N-representability conditions along a potential curve: starting from the out-of-plane π electrons of the molecule C=C=C=[SiH]C with its C2–C3 bond stretched to 1.40 Å

We compare three geometries.
A. The molecule C₄H₆Si (SMILES C=C=C=[SiH]C, with its heavy atoms numbered from the left), with its C2–C3 bond stretched from 1.26 to 1.40 Å. Bond lengths in Å: C1–C2 1.31; C3–Si 1.74.
B. The molecule C₄H₆Si, with its C2–C3 bond stretched from 1.26 to 1.85 Å. Bond lengths in Å: C1–C2 1.31; C3–Si 1.74.
C. The molecule C₄H₆Si, with its C2–C3 bond stretched from 1.26 to 2.60 Å. Bond lengths in Å: C1–C2 1.31; C3–Si 1.74.

We keep 4 electrons in 4 localized RHF/6-31G orbitals, and freeze the other 40. Filled in the mean field: 1 = π(C1–C2), 2 = π(C3–Si). Empty: 3 = π*(C3–Si), 4 = π*(C1–C2).

H = Σ h_pq E_pq + ½ Σ (pq|rs)(E_pq E_rs − δ_qr E_ps), where E_pq = a_p†a_q + b_p†b_q, and a and b annihilate up and down electrons. Our bounds are for this finite model, defined by these rounded integrals, with h_pq = h_qp, (pq|rs) = (qp|rs) = (rs|pq) and all others zero. Repulsion integrals under 12 were replaced by their mean field. All energies are in millihartree. H leaves out the nuclear repulsion and the frozen electrons' energy, which change with the geometry, so only the gaps can be compared between geometries. Each integral is given at A/B/C.
h11 = −1234/−1218/−1150, h22 = −1102/−1010/−914, h33 = −812/−773/−711, h44 = −933/−935/−862, h12 = −94/−32/−7, h13 = 24/0/0, h14 = 94/71/46, h23 = −162/−143/−107, h24 = 36/21/0, h34 = 12/17/16
(11|11) = 442/457/456, (11|22) = 210/171/132, (11|33) = 191/161/131, (11|44) = 450/466/468, (22|22) = 368/367/362, (22|33) = 352/362/366, (22|44) = 242/185/139, (33|33) = 362/376/387, (33|44) = 218/174/138, (44|44) = 489/497/502
(12|12) = 12/0/0, (13|13) = 15/0/0, (14|14) = 130/141/143, (23|23) = 105/114/117, (24|24) = 27/0/0, (34|34) = 17/0/0
(11|12) = 23/0/0, (11|13) = −49/−23/0, (11|23) = 48/41/28, (11|24) = −52/−33/0, (22|13) = 23/12/0, (22|14) = −47/−35/−23, (22|23) = 66/61/51, (22|24) = 39/27/0, (22|34) = 38/17/0, (33|13) = 27/13/0, (33|14) = −35/−33/−23, (33|23) = 38/46/57, (33|24) = 41/28/0, (33|34) = 32/16/0, (44|12) = 32/0/0, (44|13) = −45/−23/0, (44|14) = −21/−12/−12, (44|23) = 66/48/31, (44|24) = −52/−34/0
(12|14) = −29/−17/0, (12|23) = 20/0/0, (13|14) = −16/0/0, (13|24) = 14/0/0, (14|23) = −13/−14/0, (14|34) = −28/−13/0, (23|34) = 29/18/0

We want one set of conditions that bounds the energy E of the lowest singlet well at all three geometries. Which are needed where? The variational 2-RDM (two-electron reduced density matrix) lower bound, or bootstrap, is a semidefinite program. Its unknowns are the one- and two-body moments (expectation values), and it minimizes ⟨H⟩ under conditions that the true state meets. The moments that it finds, the minimizer, need not be those of any state. They can be taken real, and averaged over spin rotations. We start with the sum rules ⟨N⟩ = 4, ⟨E_pq N⟩ = 4⟨E_pq⟩ and ⟨S²⟩ = 0, and with ⟨O†O⟩ ≥ 0 for every O that removes two electrons (the P condition), adds two (Q) or moves one (G). At each step we try further conditions, going on to larger ones, up to a limit, if none gains much. We shortlist them by their results, and from that list keep the cheapest that lowers the largest gap at least two thirds as much as the best.

For orbital 1, say, α1 = a1†a1, β1 = b1†b1, α1′ = 1 − α1, n1 = E11, m1 = 2 − n1, and z1 and d1 project on zero and double occupation. Numbers are computed in floating point unless they are called proved. Proved bounds are rounded outwards. Unproved energies and gains can be off by 1 in their last digit, as we round them so that they add up. Working uses the printed numbers, an expectation value given without working uses the unrounded moments, and a 0 may be a small number rounded.

The upper bounds come from trial states. Their main configurations are given as the number of electrons in each orbital, with their weights rounded down.
At A, the lowest singlet eigenvector is at −3097.620, with 2200 90.9%, 2020 4.4%, 0202 2.9%, 1111 0.52%, 0211 0.40%, 1120 0.20%.
At B, the lowest singlet eigenvector is at −3006.173, with 2200 90.0%, 2020 5.5%, 0202 3.8%, 0022 0.24%, 2101 0.10%, 2110 0.03%.
At C, the lowest singlet eigenvector is at −2842.149, with 2200 89.8%, 2020 5.9%, 0202 3.9%, 0022 0.26%.

Step 1. P, Q and G leave gaps of 2.387, 0.516 and 0.005.

We look at A. We show a few of the moments, rounded, in units of 10⁻⁴. We mostly pick ones that differ a lot from the trial state's, or that a test below depends on.
moment | meaning | trial state | minimizer
z2 | π(C3–Si) empty | 466 | 494
m1m2 | holes in π(C1–C2) times holes in π(C3–Si) | 138 | 443
m1n3 | holes in π(C1–C2) times electrons in π*(C3–Si) | 254 | 538
m2n4 | holes in π(C3–Si) times electrons in π*(C1–C2) | 147 | 453
n3n4 | electrons in π*(C3–Si) times electrons in π*(C1–C2) | 165 | 451
E41² | a pair from π(C1–C2) to π*(C1–C2) | −3450 | −3618
E42² | a pair from π(C3–Si) to π*(C1–C2) | −256 | −792
Against the trial state, the minimizer changes the terms of H that move no electrons by +1.93. Among the others, it saves most on moving a pair from π(C1–C2) to π*(C1–C2) (−2.18), then a pair from π(C3–Si) to π*(C1–C2) (−1.44), then a pair from π(C3–Si) to π*(C3–Si) (−0.99).
With K = n3 + n4 electrons excited, ⟨K(K − 1)⟩/⟨K⟩ would be 1 for double excitations alone. It is 1.06 in the trial state and 1.42 in the minimizer, whose excitations come in larger bunches.

To find the numbered tests, we scan thousands of simple inequalities at the minimizer, and pick a few that it breaks, favouring short ones with a large estimated gain. For contrast, we sometimes add one that it meets.

Erdahl's T2 condition is ⟨O†O + OO†⟩ ≥ 0 for any sum O of products of a creator followed by two annihilators. The three-body terms cancel.
(1) This tests the amplitude for moving two electrons from π(C1–C2) and π*(C3–Si) to π(C3–Si) and π*(C1–C2) with the T2 operators u = b2†a2a3, v = b1†a2a4 and w = b2†a1a4, writing (u,v) for ⟨u†v + vu†⟩.
(u,u) = ⟨α2β2′α3 + α2′β2α3′⟩ = ⟨α2′ − α2′β2′ − α2′α3 + β2′α3⟩ = 519 − 494 − 507 + 501 = 19
(v,v) = ⟨β1′α2α4 + β1α2′α4′⟩ = ⟨α2′ − β1′α2′ + β1′α4 − α2′α4⟩ = 519 − 115 + 372 − 118 = 658
(w,w) = ⟨α1β2′α4 + α1′β2α4′⟩ = ⟨α1′ − α1′β2′ − α1′α4 + β2′α4⟩ = 408 − 115 − 373 + 108 = 28
(u,v) = ⟨−a4†b2†b1a3⟩ = 170
(u,w) = ⟨a1†a4†a3a2⟩ = −17
(v,w) = ⟨−a2†b2†b1a1⟩ = −144
For O = 3u − v − w, (O,O) = 9(19) + 658 + 28 − 6(170) − 6(−17) + 2(−144) = −349, which is impossible. The trial state gives 178.

We look at B.
moment | meaning | trial state | minimizer
m1m2 | holes in π(C1–C2) times holes in π(C3–Si) | 107 | 862
m2n4 | holes in π(C3–Si) times electrons in π*(C1–C2) | 123 | 898
n3n4 | electrons in π*(C3–Si) times electrons in π*(C1–C2) | 110 | 865
E42 | an electron from π(C3–Si) to π*(C1–C2) | 424 | 443
E42n3 | an electron from π(C3–Si) to π*(C1–C2), times electrons in π*(C3–Si) | −22 | −69
Against the trial state, the minimizer changes the terms of H that move no electrons by +1.02. Among the others, it saves most on moving an electron from π(C3–Si) to π*(C1–C2) (−0.96), then a pair from π(C1–C2) to π*(C1–C2) (−0.38), then an electron from π(C1–C2) to π*(C3–Si) (−0.36).
⟨K(K − 1)⟩/⟨K⟩ is 1.82, against 1.09 in the trial state.

(2) This tests the amplitude for moving an electron from π(C3–Si) to π*(C1–C2) with the T2 operators u = b2†a2a3 and v = b4†a2a3.
(u,u) = ⟨α2β2′α3 + α2′β2α3′⟩ = ⟨α2′ − α2′β2′ − α2′α3 + β2′α3⟩ = 600 − 590 − 588 + 584 = 6
(v,v) = ⟨α2α3β4′ + α2′α3′β4⟩ = ⟨α3 − α2′α3 + α2′β4 − α3β4⟩ = 591 − 588 + 221 − 217 = 7
(u,v) = ⟨b4†b2α2′ − b4†b2α3⟩ = 7 − (−23) = 30
For O = u − v, (O,O) = 6 + 7 − 2(30) = −47, which is impossible. The trial state gives 9.4.

T1 is like T2, but for products of three annihilators. Braces limit O to some orbitals. Doublet or quartet limits O to that spin.
A condition's cost is its number of Lagrange multipliers: one for an equation or inequality, and r(r + 1)/2 for each spin block with r rows, which makes 424 for P, Q and G. Its gain is the rise in the bound when we add it and solve again.
To search for good orbitals for a type of condition, we estimate the gains of many choices at one geometry, solve with up to three of the most promising, and list the best at that geometry. Other candidates may just take the orbitals of a numbered test. In all we solve with 10 conditions, and list 6.
condition | cost | gain at A | gain at B | gain at C | largest gap
T1 on {1,2} | 3 | 0.000 | 0.000 | 0.000 | 2.387
quartet T2 on {1,2} | 3 | 0.000 | 0.000 | 0.000 | 2.387
(2) with any coefficients | 3 | 0.000 | 0.161 | 0.000 | 2.387
(1) with any coefficients | 6 | 0.477 | 0.000 | 0.000 | 1.910
(1) for every choice of orbitals | 24 | 0.489 | 0.000 | 0.000 | 1.898
(2) for every choice of orbitals | 24 | 0.000 | 0.160 | 0.000 | 2.387
We keep (1) with any coefficients, and the gaps become 1.910, 0.516 and 0.005.

Step 2. The largest gap is at A.
moment | meaning | trial state | minimizer
d3 | π*(C3–Si) doubly occupied | 481 | 527
m1m2 | holes in π(C1–C2) times holes in π(C3–Si) | 138 | 338
m2n4 | holes in π(C3–Si) times electrons in π*(C1–C2) | 147 | 342
E41² | a pair from π(C1–C2) to π*(C1–C2) | −3450 | −3534
E41E23 | electrons from π(C1–C2) to π*(C1–C2) and from π*(C3–Si) to π(C3–Si) | −171 | −258
⟨K(K − 1)⟩/⟨K⟩ is 1.27, against 1.06 in the trial state.

(3) X = α3 + α4 − β3 takes integer values, so X(X − 1) ≥ 0.
⟨½X(X − 1)⟩ = ⟨β3 − α3β3 + α3α4 − β3α4⟩ = 566 − 527 + 74 − 97 = 16, so it holds. The trial state gives 29.4.

(4) This tests the amplitude for moving two electrons from π(C1–C2) and π*(C3–Si) to π(C3–Si) and π*(C1–C2) with the T2 operators u = b3†a3a4, v = b2†a1a3 and w = b3†a2a4.
(u,u) = ⟨α3β3′α4 + α3′β3α4′⟩ = ⟨β3 − α3β3 + α3α4 − β3α4⟩ = 566 − 527 + 74 − 97 = 16
(v,v) = ⟨α1β2′α3 + α1′β2α3′⟩ = ⟨α1′ − α1′β2′ − α1′α3 + β2′α3⟩ = 408 − 95 − 118 + 517 = 712
(w,w) = ⟨α2β3′α4 + α2′β3α4′⟩ = ⟨α4 + α2′β3 − α2′α4 − β3α4⟩ = 386 + 517 − 96 − 97 = 710
(u,v) = ⟨a4†b2†b3a1⟩ = −151
(u,w) = ⟨−a3†a2β3 + a3†a2α4⟩ = −68 + (−32) = −100
(v,w) = 0
For O = 7u + v + w, (O,O) = 49(16) + 712 + 710 + 14(−151) + 14(−100) + 2(0) = −1308, which is impossible. The trial state gives 204.

Three sets in braces give the orbitals for each of O's three factors.
We solve with 8 conditions, and list 4.
condition | cost | gain at A | gain at B | gain at C | largest gap
(4) alone | 1 | 0.269 | 0.000 | 0.000 | 1.641
(4) for every choice of orbitals | 24 | 0.275 | 0.000 | 0.000 | 1.635
T1 on {2,3,4} | 37 | 0.326 | 0.207 | 0.001 | 1.584
T1 on {1,2}{3,4}{3,4} | 39 | 0.607 | 0.018 | 0.000 | 1.303
We keep T1 on {1,2}{3,4}{3,4}, and the gaps become 1.303, 0.498 and 0.005.

Step 3. The largest gap is at A.
moment | meaning | trial state | minimizer
d3 | π*(C3–Si) doubly occupied | 481 | 504
z2 | π(C3–Si) empty | 466 | 490
m1m2 | holes in π(C1–C2) times holes in π(C3–Si) | 138 | 262
m2n4 | holes in π(C3–Si) times electrons in π*(C1–C2) | 147 | 282
E41² | a pair from π(C1–C2) to π*(C1–C2) | −3450 | −3531

(5) This tests the amplitude for moving two electrons from π(C1–C2) and π*(C3–Si) to π(C3–Si) and π*(C1–C2) with the T2 operators u = b3†a3a4, v = b2†a1a2 and w = b2†a1a3.
(u,u) = ⟨α3β3′α4 + α3′β3α4′⟩ = ⟨β3 − α3β3 + α3α4 − β3α4⟩ = 558 − 504 + 60 − 82 = 32
(v,v) = ⟨α1α2β2′ + α1′α2′β2⟩ = ⟨β2′ + α1′α2′ − α1′β2′ − α2′β2′⟩ = 533 + 60 − 72 − 490 = 31
(w,w) = ⟨α1β2′α3 + α1′β2α3′⟩ = ⟨α1′ − α1′β2′ − α1′α3 + β2′α3⟩ = 411 − 72 − 108 + 503 = 734
(u,v) = 0
(u,w) = ⟨a4†b2†b3a1⟩ = −134
(v,w) = ⟨−a3†a2α1′ + a3†a2β2′⟩ = −(−43) + 68 = 111
For O = 4u − 3v + w, (O,O) = 16(32) + 9(31) + 734 − 24(0) + 8(−134) − 6(111) = −213, which is impossible. The trial state gives 97. Mixing in 213/310 ≈ 69% of the trial state would repair it, so alone it can close at most that much of the gap.

T2′ extends T2 by letting each of its two squares add its own single annihilators, on any of the same orbitals, to O.
We solve with 17 conditions, and list 9.
condition | cost | gain at A | gain at B | gain at C | largest gap
(5) alone | 1 | 0.142 | 0.000 | 0.000 | 1.161
quartet T2 on {1,2} | 3 | 0.000 | 0.000 | 0.000 | 1.303
(5) with any coefficients | 6 | 0.151 | 0.000 | 0.000 | 1.152
T1 on {2,3,4} | 37 | 0.157 | 0.201 | 0.001 | 1.146
T1 on {1}{1,2}{2,3,4} | 39 | 0.166 | 0.027 | 0.000 | 1.137
T2′ on {1,2} | 81 | 0.000 | 0.000 | 0.000 | 1.303
quartet T2 on {1,3,4}†{1,2,3}{2,3,4} | 171 | 1.132 | 0.427 | 0.001 | 0.171
all of T1 | 220 | 1.198 | 0.461 | 0.002 | 0.105
T2′ on {1,2,3}†{2}{3,4} | 231 | 0.227 | 0.151 | 0.000 | 1.076
We keep quartet T2 on {1,3,4}†{1,2,3}{2,3,4}, and the gaps become 0.171, 0.071 and 0.004.

The non-parallelity error, the largest gap less the smallest, has gone from 2.382 to 0.167. For comparison, P, Q and G would leave 0.105, 0.037 and 0.003 with all of T1 at a cost of 220, or 0.000, 0.000 and 0.000 with all of T2′ at a cost of 2928.

For the conditions that we kept, the Lagrange multipliers write H as a constant plus terms with nonnegative expectation values (a sum-of-squares certificate, too long to print). Rounding them and the trial states, checking in exact arithmetic and rounding the result outwards proves −3097.792 ≤ E(A) ≤ −3097.620, −3006.245 ≤ E(B) ≤ −3006.173 and −2842.153 ≤ E(C) ≤ −2842.148.
Evaluating the certificate in the trial state shows where the remaining gap at A is, rounded so as to add up: 0.029 in P, 0.038 in Q, 0.085 in G and 0.019 in quartet T2 on {1,3,4}†{1,2,3}{2,3,4}. The other conditions have under 0.001 each.